A rational local energy for an oscillator with a non-polynomial term in three dimensions

(a) A particle in three dimensions has H = −∇² + V with V = r²/2 − 4/(1 + r²) − 2/(1 + r²)² (ħ²/2m = 1). E₀ is its lowest energy. Bound E₀ by Barta's inequality, with a polynomial factor in the positive function, and by a trial state.
(b) As in (a), with V = r²/2 − 4/(1 + r²) − 10/(1 + r²)².

Bounds are rounded outwards (lower ones down, upper ones up). Gaps and percentages come from the rounded numbers as printed.

(a) The ground state has no node, so work among radial states. Here ∇²ψ = ψ″ + 2ψ′/r, with weight r². Put y = 1/(1 + r²) ∈ (0, 1], so that y′ = −2ry², r² = 1/y − 1 and V = 1/(2y) − 1/2 − 4y − 2y².

If ψ > 0 and U = Hψ/ψ, the energy of any gψ is ∫ψ²(g′² + Ug²) with the same weight, so E₀ ≥ inf U.

Take ψ = φ = y. Then
  ψ′/φ = −2ry
  ∇²ψ/φ = 2y − 8y²
  U = 1/(2y) − 1/2 − 6y + 6y²
  y(U + 7/6) = 1/2 + 2y/3 − 6y² + 6y³ = 6y(y − 2/3)² + 2(y − 1/2)² ≥ 0
so E₀ ≥ −7/6 > −1.17.

Take ψ = (1 − y/3)φ with φ = y^(3/2). Then
  ψ′/φ = r(5y²/3 − 3y)
  ∇²ψ/φ = 6y − 65y²/3 + 35y³/3
  U = (1/(2y) − 2/3 − 59y/6 + 21y² − 11y³)/(1 − y/3)
  y(3 − y)(U + 9/10) = 3/2 + 7y/10 − 152y²/5 + 63y³ − 33y⁴ = (y − 1/2)²[(1 − y)(3 + 33y) + 11/25] + (441/100)(y − 8/21)² ≥ 0
so E₀ ≥ −9/10 = −0.9.

Take ψ = (1 − y + 3y²/8)φ with φ = y^(29/16). It is positive, as 1 − y + 3y²/8 = (1/4)(y − 2)² + y²/8. Then
  ψ′/φ = r(−29y/8 + 45y²/8 − 183y³/64)
  ∇²ψ/φ = 609y/64 − 1485y²/32 + 31659y³/512 − 14091y⁴/512
  U = (1/(2y) − 1 − 821y/64 + 1543y²/32 − 31403y³/512 + 13707y⁴/512)/(1 − y + 3y²/8)
  y(8 − 8y + 3y²)(U + 13/20) = 4 − 14y/5 − 4313y²/40 + 3877y³/10 − 31403y⁴/64 + 13707y⁵/64 = (y − 2/5)²[(y − 4/5)²(7469/320 + 13707y/64) + (93653/45450 − 44y/25)] + (337561/72720)(y − 7628/14525)² ≥ 0
so E₀ ≥ −13/20 = −0.65.

Upper bound. The mean energy of any trial state is at least E₀. The state ψ = y^a has ⟨yⁿ⁺¹⟩/⟨yⁿ⟩ = (4a + 2n − 3)/(2(2a + n)), and kinetic energy 3a(4a − 3)/(2(2a + 1)). So ⟨H⟩ = 3a(4a − 3)/(2(2a + 1)) + (2a − 1)/(4a − 5) − 1/2 − (4a − 3)/a − (4a − 1)(4a − 3)/(4a(2a + 1)), which has a minimum near a = 1.80, and a = 2 gives E₀ ≤ 3 + 1 − 1/2 − 5/2 − 7/8 = 1/8 < 0.13.

A more flexible state does better. Take ψ = (1 − 3y/4)φ with φ = y^(9/4), so that ψ′/φ = r(39y²/8 − 9y/2). Averaging over the normalized φ², ⟨yⁿ⁺¹⟩/⟨yⁿ⟩ = 2(n + 3)/(2n + 9), so ⟨1/y⟩ = 7/4, ⟨y⟩ = 2/3, ⟨y²⟩ = 16/33, ⟨y³⟩ = 160/429 and ⟨y⁴⟩ = 128/429. Then
  norm = ⟨1 − 3y/2 + 9y²/16⟩ = 1 − 1 + 3/11 = 3/11
  kinetic = ⟨81y/4 − 513y²/8 + 4329y³/64 − 1521y⁴/64⟩ = 27/2 − 342/11 + 555/22 − 78/11 = 6/11
  potential = ⟨1/(2y) − 5/4 − 95y/32 + 119y²/32 + 3y³/4 − 9y⁴/8⟩ = 7/8 − 5/4 − 95/48 + 119/66 + 40/143 − 48/143 = −1389/2288
and E₀ ≤ (6/11 − 1389/2288)/(3/11) = −47/208 < −0.22.

So −0.65 ≤ E₀ ≤ −0.22, a gap of 7.6% of the zero-point energy (5.67). Numerically (uncertified) E₀ ≈ −0.329. On the same scale the lower bounds −1.17, −0.90 and −0.65 miss it by 15%, 10% and 5.7%, and the upper bounds 0.13 and −0.22 by 8.1% and 1.9%.

(b) Put y = 1/(1 + r²) ∈ (0, 1], so that y′ = −2ry², r² = 1/y − 1 and V = 1/(2y) − 1/2 − 4y − 10y².

Take ψ = φ = y². Then
  ψ′/φ = −4ry
  ∇²ψ/φ = 12y − 24y²
  U = 1/(2y) − 1/2 − 16y + 14y²
  y(U + 17/4) = 1/2 + 15y/4 − 16y² + 14y³ = 14y(y − 5/8)² + (3/2)(y − 55/96)² + 47/6144 ≥ 0
so E₀ ≥ −17/4 = −4.25.

Take ψ = (1 − 7y/20)φ with φ = y^(9/4). Then
  ψ′/φ = r(91y²/40 − 9y/2)
  ∇²ψ/φ = 63y/4 − 3341y²/80 + 1547y³/80
  U = (1/(2y) − 27/40 − 783y/40 + 2653y²/80 − 1267y³/80)/(1 − 7y/20)
  y(20 − 7y)(U + 47/12) = 10 + 389y/6 − 5027y²/12 + 2653y³/4 − 1267y⁴/4 = (y − 7/12)²[(1 − y)(553/24 + 1267y/4) + 287/64] + 4(y − 647/1728)² + 6787/93312 ≥ 0
so E₀ ≥ −47/12 > −3.917.

Take ψ = (1 − 37y/40 + 3y²/10)φ with φ = y^(21/8). Then
  ψ′/φ = r(−21y/4 + 1073y²/160 − 111y³/40)
  ∇²ψ/φ = 357y/16 − 10237y²/128 + 54353y³/640 − 999y⁴/32
  U = (1/(2y) − 77/80 − 257y/10 + 47057y²/640 − 49201y³/640 + 903y⁴/32)/(1 − 37y/40 + 3y²/10)
  y(40 − 37y + 12y²)(U + 149/40) = 20 + 221y/2 − 46633y²/40 + 238861y³/80 − 49201y⁴/16 + 4515y⁵/4 = (y − 1/2)²[(y − 9/10)²(1367/16 + 4515y/4) + (5449/800 − 259y/80)] + 2(y − 7/10)² + 103/6400 ≥ 0
so E₀ ≥ −149/40 = −3.725.

Upper bound. The state ψ = y^a has ⟨yⁿ⁺¹⟩/⟨yⁿ⟩ = (4a + 2n − 3)/(2(2a + n)), and kinetic energy 3a(4a − 3)/(2(2a + 1)). So ⟨H⟩ = 3a(4a − 3)/(2(2a + 1)) + (2a − 1)/(4a − 5) − 1/2 − (4a − 3)/a − 5(4a − 1)(4a − 3)/(4a(2a + 1)), which has a minimum near a = 2.23, and a = 7/3 gives E₀ ≤ 133/34 + 11/13 − 1/2 − 19/7 − 2375/476 = −21323/6188 < −3.445.

A more flexible state does better. Take ψ = (1 − 5y/8)φ with φ = y^(11/4), so that ψ′/φ = r(75y²/16 − 11y/2). Averaging over the normalized φ², ⟨yⁿ⁺¹⟩/⟨yⁿ⟩ = 2(n + 4)/(2n + 11), so ⟨1/y⟩ = 3/2, ⟨y⟩ = 8/11, ⟨y²⟩ = 80/143, ⟨y³⟩ = 64/143 and ⟨y⁴⟩ = 896/2431. Then
  norm = ⟨1 − 5y/4 + 25y²/64⟩ = 1 − 10/11 + 125/572 = 177/572
  kinetic = ⟨121y/4 − 1309y²/16 + 18825y³/256 − 5625y⁴/256⟩ = 22 − 595/13 + 18825/572 − 39375/4862 = 10143/9724
  potential = ⟨1/(2y) − 9/8 − 407y/128 − 665y²/128 + 175y³/16 − 125y⁴/32⟩ = 3/4 − 9/8 − 37/16 − 3325/1144 + 700/143 − 3500/2431 = −83183/38896
and E₀ ≤ (10143/9724 − 83183/38896)/(177/572) < −3.540.

So −3.725 ≤ E₀ ≤ −3.540, a gap of 1.8% of the zero-point energy (10.4). Numerically (uncertified) E₀ ≈ −3.5675. On the same scale the lower bounds −4.250, −3.917 and −3.725 miss it by 6.6%, 3.4% and 1.5%, and the upper bounds −3.445 and −3.540 by 1.2% and 0.26%.